Cutting a 16-site piece of the square lattice into fragments: lower bounds in the attractive Hubbard model

The sites, with one orbital each, lie on a square grid:

                 1   2
 3       4   5   6   7   8   9  10
11  12  13  14              15  16

The 18 nearest-neighbour bonds are 1–2, 4–5–…–10, 11–12–13–14, 15–16, 1–6, 2–7, 3–11, 4–13, 5–14, 9–15 and 10–16. The Hamiltonian is H = −Σ tᵢⱼhᵢⱼ + U Σ nᵢ↑nᵢ↓, where hᵢⱼ = Σσ (c†ᵢσ cⱼσ + h.c.) hops along a bond. The hopping tᵢⱼ is 0.3 on 4–13 and 13–14, and 1 on the other bonds, with U = −6.

We bound E₀, the lowest energy of this finite lattice model with 14 electrons, using interacting pieces of at most six sites.

Bounds are rounded outwards (lower ones down, upper ones up, after a tiny safety margin that can shift even round values). Gaps and percentages come from the printed numbers.

From above, the best determinant found gives −47.136 and a matrix-product state of bond dimension 200 gives E₀ ≤ −48.485, with a hopping energy of −11.5. For a lower bound, put xᵢ = nᵢ − 1 and qᵢ = xᵢ²/2. Since Σxᵢ = −2, the on-site terms equal −6Σqᵢ + 6, and any multiple μ(Σxᵢ + 2) can be subtracted. If H is cut into pieces, E₀ is at least the sum of their lowest eigenvalues, each taken over all electron numbers N and spins S (Anderson's bound).

Start with the bonds. Each term is shared equally among those of the 18 pieces that contain it. Here μ = −0.6, which leaves a constant of 7.2. Like pieces share a row.

piece | how many | N, S | energy ≥
−h₁₂ − 3(q₁ + q₂) + 0.3(x₁ + x₂) | 4 | 2, 0 | −4.001
−h₁₆ − 3q₁ − 2q₆ + 0.3x₁ + 0.2x₆ | 9 | 2, 0 | −3.616
−h₃,₁₁ − 6q₃ − 3q₁₁ + 0.6x₃ + 0.3x₁₁ | 1 | 0, 0 | −5.401
−0.3h₄,₁₃ − 3q₄ − 2q₁₃ + 0.3x₄ + 0.2x₁₃ | 2 | 0, 0 | −3.001
−h₅₆ − 2(q₅ + q₆) + 0.2(x₅ + x₆) | 2 | 2, 0 | −3.237

So E₀ ≥ 7.2 − 4×4.001 − 9×3.616 − 5.401 − 2×3.001 − 2×3.237 = −59.225. The pieces' ground states disagree: ⟨q₄⟩ is 0.384 in {4, 5} but 0.500 in {4, 13} (the symmetry-averaged trial state has 0.468). Moving a little of a term to the piece where it contributes the higher energy raises the sum.

The next table tunes the shares, then adds a free-electron piece that spans the whole graph (its minimum is −Σ|one-electron levels|), and then lets overlapping pieces trade terms Sᵢ·Sⱼ, xᵢxⱼ and longer hops that cancel in the sum. Each entry has its own tuned μ. A piece that lies inside a larger one is dropped. A linking piece is a bond that those rings miss, with its neighbours if that makes at most six.

pieces | how many | sites in each | equal | tuned | free piece | trades | gap/hopping energy | seconds
bonds | 18 | 2 | −59.147 | −57.674 | −55.182 | −55.182 | 58% | 2.1
stars (a site and its neighbours) | 15 | 3–4 | −52.430 | −50.102 | −50.102 | −50.015 | 13% | 3.1
connected triples | 25 | 3 | −53.359 | −51.391 | −51.369 | −51.260 | 24% | 4.3
squares with linking pieces | 8 | 4–6 | −50.708 | −49.081 | −49.081 | −48.961 | 4.1% | 8.5
connected sets of four | 30 | 4 | −52.563 | −49.347 | −49.347 | −49.135 | 5.7% | 15
bonds with all their neighbours | 9 | 4–6 | −50.677 | −48.792 | −48.792 | −48.752 | 2.3% | 24

For the bonds with all their neighbours, the three steps remove 86%, 0% and 2% of the equal shares' gap.

Here is a whole certificate on the bonds with all their neighbours, with the shares from the column “tuned” rounded. Here μ = −0.09, which leaves a constant of 6.18. A piece's slack is its mean in the trial state less its bound.

piece | copies | N, S | energy ≥ | slack
−(h₁₂ + h₁₆) − 0.95(h₂₇ + h₆₇) − 0.4h₅₆ − 0.45h₇₈ − 6q₁ − 5.92q₂ + 0.07q₅ − 5.69q₆ − 5q₇ − 0.27q₈ + 0.09(x₁ + x₂) + 0.05(x₅ + x₈) + 0.12x₆ + 0.07x₇ | 1 | 4, 0 | −13.332 | 0.084
−0.01(q₄ + q₆ + q₁₄) − 0.03q₅ | 1 | tie, 0 to 8 electrons | −0.031 | 0.005
−0.05(h₂₇ + h₆₇) − 0.32h₇₈ − 0.26h₈₉ − 0.08q₂ + 0.01q₆ − 0.87q₇ − 3.04q₈ − 0.18q₉ + 0.01(x₇ + x₉) + 0.04x₈ | 1 | 6, 0 | −2.390 | 0.059
−h₃,₁₁ − 0.73h₁₁,₁₂ − 0.25h₁₂,₁₃ − 6q₃ − 5.83q₁₁ − 2.96q₁₂ + 0.06q₁₃ + 0.09x₃ + 0.07(x₁₁ + x₁₂) + 0.06x₁₃ | 1 | 3, 1/2 | −8.318 | 0.011
−(h₄₅ + h₅,₁₄) − 0.14(h₄,₁₃ + h₁₃,₁₄) − 0.6h₅₆ − 5.92(q₄ + q₁₄) − 6.04q₅ − 0.31q₆ + 0.01q₁₃ + 0.08(x₄ + x₁₄) + 0.04x₅ − 0.03x₆ + 0.02x₁₃ | 1 | 2, 0 | −10.295 | 0.053
−0.01(q₄ + q₁₄) − 0.02q₁₃ | 1 | tie, 0 to 6 electrons | −0.021 | 0.003
−0.16(h₄,₁₃ + h₁₃,₁₄) − 0.27h₁₁,₁₂ − 0.75h₁₂,₁₃ − 0.06(q₄ + q₁₄) − 0.17q₁₁ − 3.04q₁₂ − 6.05q₁₃ + 0.01(x₄ + x₁₃ + x₁₄) + 0.02(x₁₁ + x₁₂) | 1 | 2, 0 | −5.250 | 0.039
−0.23h₇₈ − 0.3h₈₉ − 0.05(h₉,₁₀ + h₉,₁₅) − 0.13q₇ − 2.81q₈ − 0.86q₉ − 0.05(q₁₀ + q₁₅) + 0.01(x₇ + x₉) + 0.04x₈ | 1 | 6, 0 | −2.233 | 0.054
−0.44h₈₉ − 0.95(h₉,₁₀ + h₉,₁₅) − (h₁₀,₁₆ + h₁₅,₁₆) + 0.12q₈ − 4.96q₉ − 5.95(q₁₀ + q₁₅) − 6q₁₆ − 0.04x₈ + 0.07x₉ + 0.09(x₁₀ + x₁₅ + x₁₆) | 1 | 4, 0 | −13.134 | 0.031

So E₀ ≥ 6.18 − 13.332 − 0.031 − 2.390 − 8.318 − 10.295 − 0.021 − 5.250 − 2.233 − 13.134 = −48.824. The slacks add up to 0.339, which is this certificate's gap, and 25% of that lies in the piece on {1, 2, 5, 6, 7, 8}. The best entry in the table of all the cuts gives −48.752 ≤ E₀ ≤ −48.485.